Weighted clusters for the mixed-spin (1/2, 1) Heisenberg model on a partly triangle-decorated trellis lattice, J = (1, 1, 1, 1)

Spins 1/2 (A sites) and 1 (B sites) sit on the infinite trellis lattice with an extra site joined to both ends of each bond of one kind. Its 2D cell has four sites (A1, A2, B1, B2), and A1(1,0) is A1 shifted by (1,0) cells. Each cell's nine bonds form four symmetry classes:
class 1, J₁ = 1: A1–A1(1,0), A2–A2(1,0) (original bonds, making chains)
class 2, J₂ = 1: A1–A2, A1–A2(1,0) (original bonds, making chains)
class 3, J₃ = 1: A1–B1, A1–B2, A2–B1(−1,0), A2–B2 (making chains)
class 4, J₄ = 1: A1–A2(0,1) (original bonds, making dimers)
H = Σ J Sᵢ·Sⱼ counts each bond once, with ħ = 1. Bound the ground-state energy per site, e.

Bounds are rounded outwards (lower ones down, upper ones up). Gaps and percentages come from the printed numbers.

Let c₁, c₂, c₃, c₄ be the means of ⟨S·S⟩ over each class. Then e = 0.5 c₁ + 0.5 c₂ + c₃ + 0.25 c₄. Adding angular momenta shows 2c₁ + 2c₃ ≥ −2 on a four-arm star (A1, A1(1,0), A1(−1,0), B1, B2) and 2c₂ + 2c₃ + c₄ ≥ −9/4 on a five-arm star (A1, A2, A2(1,0), A2(0,1), B1, B2). Multiplying by 0.25 and 0.25 and summing gives e ≥ −1.0625.

Any state bounds e from above. These repeat a unit along the given cell vectors, perhaps with commuting or disjoint gates on top, so that interval arithmetic can evaluate them on the infinite lattice.
optimized unit | repeated by | e ≤
16 unentangled spins | (2,0) (1,−2) | −0.5410
16 spins with 36 commuting gates exp(−iθSᶻSᶻ), one a bond, in local axes | (2,0) (1,−2) | −0.6811
one 12-site and one 8-site cluster | (4,−1) (1,1) | −0.6722
one 12-site cluster joined by one 4-site and one 3-site gate | (2,−1) (1,1) | −0.6931

For Anderson's cluster bound, spread one cell's total couplings, 2 for c₁, 2 for c₂, 4 for c₃ and 1 for c₄, over the matching terms in a cluster, to make an operator W. Averaged over its symmetry copies, ⟨W⟩ = 4e in the ground state, so e ≥ λ/4 for its lowest eigenvalue λ. The weights can be tuned, and other terms added with weights that cancel over equivalent places, since neither changes that average. These are six of 50 clusters tried with tuned weights, each the best trade-off of bound and simplicity in its size range, except V, picked as a weaker contrast:
I, A1 with five of its seven neighbours: A1, A2(0,1), A2, A2(1,0), B1, B2
II, A1 with its seven neighbours: A1, A2(0,1), A2, A2(1,0), B1, B2, A1(1,0), A1(−1,0)
III, a class-3 bond with its six neighbours and one further site: A1, B1, A2(1,0), A2, B2, A1(1,0), A1(−1,0), A2(0,1), B2(1,0)
IV, B1 with its two neighbours and eight further sites: B1, A1, A2(1,0), A2, A1(1,0), B2, B2(1,0), A1(−1,0), A2(2,0), A2(0,1), A1(1,−1)
V, a class-2 bond with eight of its nine neighbours and two further sites: A1, A2, A1(−1,0), A2(1,0), B1, B1(−1,0), A1(1,0), A2(−1,0), A1(0,−1), A2(0,1), A1(1,−1), A2(−1,1)
VI, B1 with its two neighbours and ten further sites: B1, A1, A2(1,0), A2, A1(1,0), B2, B2(1,0), A1(−1,0), A2(2,0), A2(0,1), A1(1,−1), A1(0,−1), A2(1,1)

The table has certified lower bounds on e, with the number of free weights in brackets. The gap is from a row's best bound to the best trial state's energy, relative to that energy's magnitude, 0.6931.
cluster | sites | bonds by class | equal weights | tuned weights | added pair terms | added four-site terms | gap | seconds
I | 6 | 1+2+4+1 | −0.9002 | −0.8856 (1) | none free | none free | 28% | <0.1
II | 8 | 3+4+4+1 | −0.9642 | −0.7921 (3) | −0.7681 (4) | −0.7605 (10) | 9.7% | 0.3
III | 9 | 3+4+6+1 | −0.8901 | −0.7834 (10) | −0.7580 (22) | −0.7531 (169) | 8.7% | 26
IV | 11 | 4+5+6+2 | −0.8931 | −0.7694 (5) | −0.7545 (12) | −0.7511 (111) | 8.4% | 43
V | 12 | 6+5+4+4 | −1.1498 | −0.8961 (6) | −0.8872 (16) | not run | 28% | 1
VI | 13 | 6+5+6+4 | −0.9494 | −0.7679 (7) | −0.7490 (21) | not run | 8.1% | 9
On VI, tuned weights close 71% of the gap from −0.9494 and added pair terms 7.4%. The 11 sites of IV beat the 12 of V by 0.1361.

Number the sites of IV from 1 to 11. Each row's terms share its weight evenly.
for | terms | equal weight | mean in a ground state of that W | tuned weight
c₁ | 2–5, 3–4 | 1 | −0.031 | 1.17
c₁ | 2–8, 3–9 | 1 | −0.311 | 0.83
c₂ | 2–3 | 0.4 | 0.085 | 1.19
c₂ | 2–4, 3–5 | 0.8 | 0.182 | 0.97
c₂ | 4–8, 5–9 | 0.8 | −0.297 | −0.16
c₃ | 1–2, 1–3 | 4/3 | −0.597 | 2
c₃ | 2–6, 3–7 | 4/3 | −0.644 | 1.5
c₃ | 4–6, 5–7 | 4/3 | −0.907 | 0.5
c₄ | 2–10, 3–11 | 1 | −0.307 | 1
Equal weights let c₃ be −0.907 on 4–6 but −0.597 on the equivalent 1–2. Tuning gives these two terms the weights 0.25 and 1.0, and both means become −0.586 in a mixture of the tuned W's lowest states. For total Sᶻ = 2, 3, 4, 5, 6, W's lowest levels are −3.0777, −3.0777, −3.0777, −3.0339, −0.7912, and no other sector goes below the least of them. With these rounded weights, interval Cholesky factorization proves W ≥ −3.0777, so e ≥ −0.7695. The table's −0.7694 comes from a separate certificate, with the weights tuned to seven decimals.

That optimum still tells apart operators that the lattice makes equivalent. Added terms equalize the set below, the best of up to four tried, using two of the seven further free weights.
added terms | mean beforehand | weight
S·S on 1–4, 1–5 | 0.239 | 0.36
S·S on 2–7, 3–6 | 0.157 | −0.68
S·S on 6–8, 7–9 | 0.332 | 0.32
The nine earlier weights are now 0.94, 1.06, 0.52, 1.24, 0.24, 2, 1.73, 0.27, 1. With this rounding, W ≥ −3.0205, so e ≥ −0.7552, a gain of 0.0143. The table's −0.7545 comes from a separate certificate, with all twelve free weights tuned to seven decimals.

The best lower bound is the table's entry for VI with added pair terms, whose certificate isn't printed. So −0.7490 ≤ e ≤ −0.6931, which is 0.1521 to 0.2080 below the unentangled state's −0.5410. Diagonalizing 12 sites with periods (2,−1) (1,1) gives an uncertified −0.7211.
uncertified mean | optimum of cluster VI | best trial state | difference × coefficient in e
c₁ | −0.2563 | −0.1250 | 0.0657
c₂ | 0.0265 | 0.0827 | 0.0281
c₃ | −0.5651 | −0.6222 | −0.0571
c₄ | −0.2759 | −0.1991 | 0.0192
The last column adds up to 0.0559, which is cluster VI's gap.

Retuning cluster IV, without added terms, at other values of J₄ gives these bounds, beside its uncertified means:
J₄ | e ≥ | c₁ | c₂ | c₃ | c₄
0.25 | −0.7248 | −0.26 | 0.04 | −0.60 | −0.19
0.5 | −0.7376 | −0.26 | 0.03 | −0.60 | −0.22
0.75 | −0.7524 | −0.26 | 0.03 | −0.59 | −0.25
1.25 | −0.7883 | −0.25 | 0.03 | −0.58 | −0.32
1.5 | −0.8092 | −0.25 | 0.03 | −0.57 | −0.35
2 | −0.8563 | −0.24 | 0.03 | −0.55 | −0.40
Used as a trial state at another J₄, the original ground state has energy e + (0.25 c₄)(J₄ − 1), which can't be below that row's bound. Since e ≤ −0.6931, J₄ = 2 gives c₄ ≥ (−0.8563 + 0.6931)/0.25 ≥ −0.653 and J₄ = 0.25 gives c₄ ≤ (−0.7248 + 0.6931)/(−0.1875) ≤ 0.170.